Ground-state bootstrap of a double well coupled to a harmonic mode

On the whole of ℝ², with ħ = 1, H = ½(p_x² + p_y²) + V and
  V = 0.25(x² − 2)² + 0.25(y − x)².
Bound the ground energy E₀ on both sides.

Bounds, including derived ones, are rounded outwards (lower ones down, upper ones up). Widths, growth factors and percentages come from the printed numbers, and keep two significant digits.

Expanded, V = 0.25x⁴ − 0.75x² − 0.5xy + 0.25y² + 1. The ground state is invariant under (x, y) → (−x, −y). The partial derivatives of V are
  V_x = x³ − 1.5x − 0.5y
  V_y = −0.5x + 0.5y
Stationarity, ⟨[H, O]⟩ = 0, gives
  O = xp_x: ⟨p_x²⟩ = ⟨x⁴⟩ − 1.5⟨x²⟩ − 0.5⟨xy⟩
  O = yp_y: ⟨p_y²⟩ = −0.5⟨xy⟩ + 0.5⟨y²⟩
  O = xp_y − yp_x: −⟨x³y⟩ − 0.5⟨x²⟩ + 2⟨xy⟩ + 0.5⟨y²⟩ = 0
So E₀ = ⟨ε⟩, with ε = 0.75x⁴ − 1.5x² − xy + 0.5y² + 1.

Every state has ⟨O†O⟩ ≥ 0, and the ground state also has ⟨O†[H, O]⟩ ≥ 0, as O cannot lower its energy. For O = ∂_x + W, with a polynomial W, these are ⟨P⟩ ≥ 0 and ⟨N⟩ ≥ 0, where
  P = xV_x + W² − W_x, N = ½V_xx − 2WV_x + 0.5|∇W|², and likewise in the other variables.

From below:
  O = ∂_x + 0.6x − 0.4y: P₁ = x⁴ − 1.14x² − 0.98xy + 0.16y² − 0.6
  O = ∂_y − 0.4x + 0.5y: P₂ = 0.16x² − 0.9xy + 0.75y² − 0.5
  ε − 0.5P₁ − 0.5P₂ = 0.25x⁴ − 1.01x² − 0.06xy + 0.045y² + 1.55
This equals 0.47 + Σ vᵀGv, where the positive pivots of G's Gaussian elimination show that it is a sum of squares:
  v = (x², 1), G = [0.25, −0.5155; −0.5155, 1.08], pivots ≈ 0.25, 0.017
  v = (y, x), G = [0.045, −0.03; −0.03, 0.021], pivots ≈ 0.045, 0.0010
Hence E₀ ≥ 0.47.

Give weight 1 to x and weight 2 to y and each momentum. Both conditions, for all O up to a total weight, and stationarity, for products of two such O, form a semidefinite program in the moments. Its least and greatest ⟨H⟩ bound E₀, and its duals are checked exactly. The width between the bounds is relative to the zero-point energy, E₀ − min V ≈ 1.15.

constraints | free moments | lower | upper | width | seconds
⟨V⟩ with position moments only | 4 | 0 | none | — | 0.01
weight 2, without ⟨O†[H, O]⟩ ≥ 0 | 4 | 0.534 | none | — | 0.02
weight 2 (6 operators) | 4 | 0.534 | 1.309 | 0.67 | 0.04
weight 3 (10 operators) | 8 | 1.087 | 1.309 | 0.19 | 0.05
weight 4 (20 operators) | 13 | 1.1484 | 1.185 | 0.032 | 0.09
weight 5 (30 operators) | 22 | 1.149969 | 1.15054 | 5.0×10⁻⁴ | 0.2
weight 6 (50 operators) | 29 | 1.15005444 | 1.15005481 | 3.2×10⁻⁷ | 0.7

Trial states give E₀ ≤ 1.263 (Hartree product) and E₀ ≤ 1.15005446 (44 oscillator states a variable). The bootstrap's upper bound passes the first at weight 4.

With constraints left out at weight 5, each bound's distance from the opposite end of the best interval, [1.15005444, 1.15005446], grows by the factor in brackets:

restriction | lower | upper
momenta appear in no product | 1.115 (×410) | 1.291 (×290)
no O above weight 2 mixes variables | 1.1458 (×50) | 1.198 (×99)
⟨O†O⟩ only without momenta | 1.14953 (×6.1) | 1.1599 (×20)
⟨O†O⟩ only to weight 4 | 1.14981 (×2.9) | 1.1524 (×4.8)
no O of weight 5 acts on y | 1.14966 (×4.6) | 1.162 (×25)

The same constraints bound other means. The further columns are uncertified.

mean of | certified at weight 5 | a loose optimum at weight 2, without ⟨O†[H, O]⟩ ≥ 0 | Hartree product state
x² | [1.2001, 1.2020] | 2.04 | 1.31
y² | [1.4399, 1.4434] | 2.16 | 1.57
xy | [0.8421, 0.8450] | 1.60 | 0.87
x⁴ | [2.7632, 2.7691] | 4.15 | 3.08
p_x² | [0.5418, 0.5437] | 0.29 | 0.68

O = x + 0.77y − 0.09x³ has zero mean, ⟨O[H, O]⟩ ≤ 0.5732 and ⟨O²⟩ ≥ 2.6718, so E₁ − E₀ ≤ 0.215 (diagonalization gives 0.199). The variance of x is at least 1.2, so the dipole sum rule makes its polarizability at least 4 × 1.2² ≥ 5.760. A Gaussian with variances 0.31 and 0.71, centred at (1, 1), gives E₀ ≤ 1.312, above the best upper bound by 14% of the zero-point energy.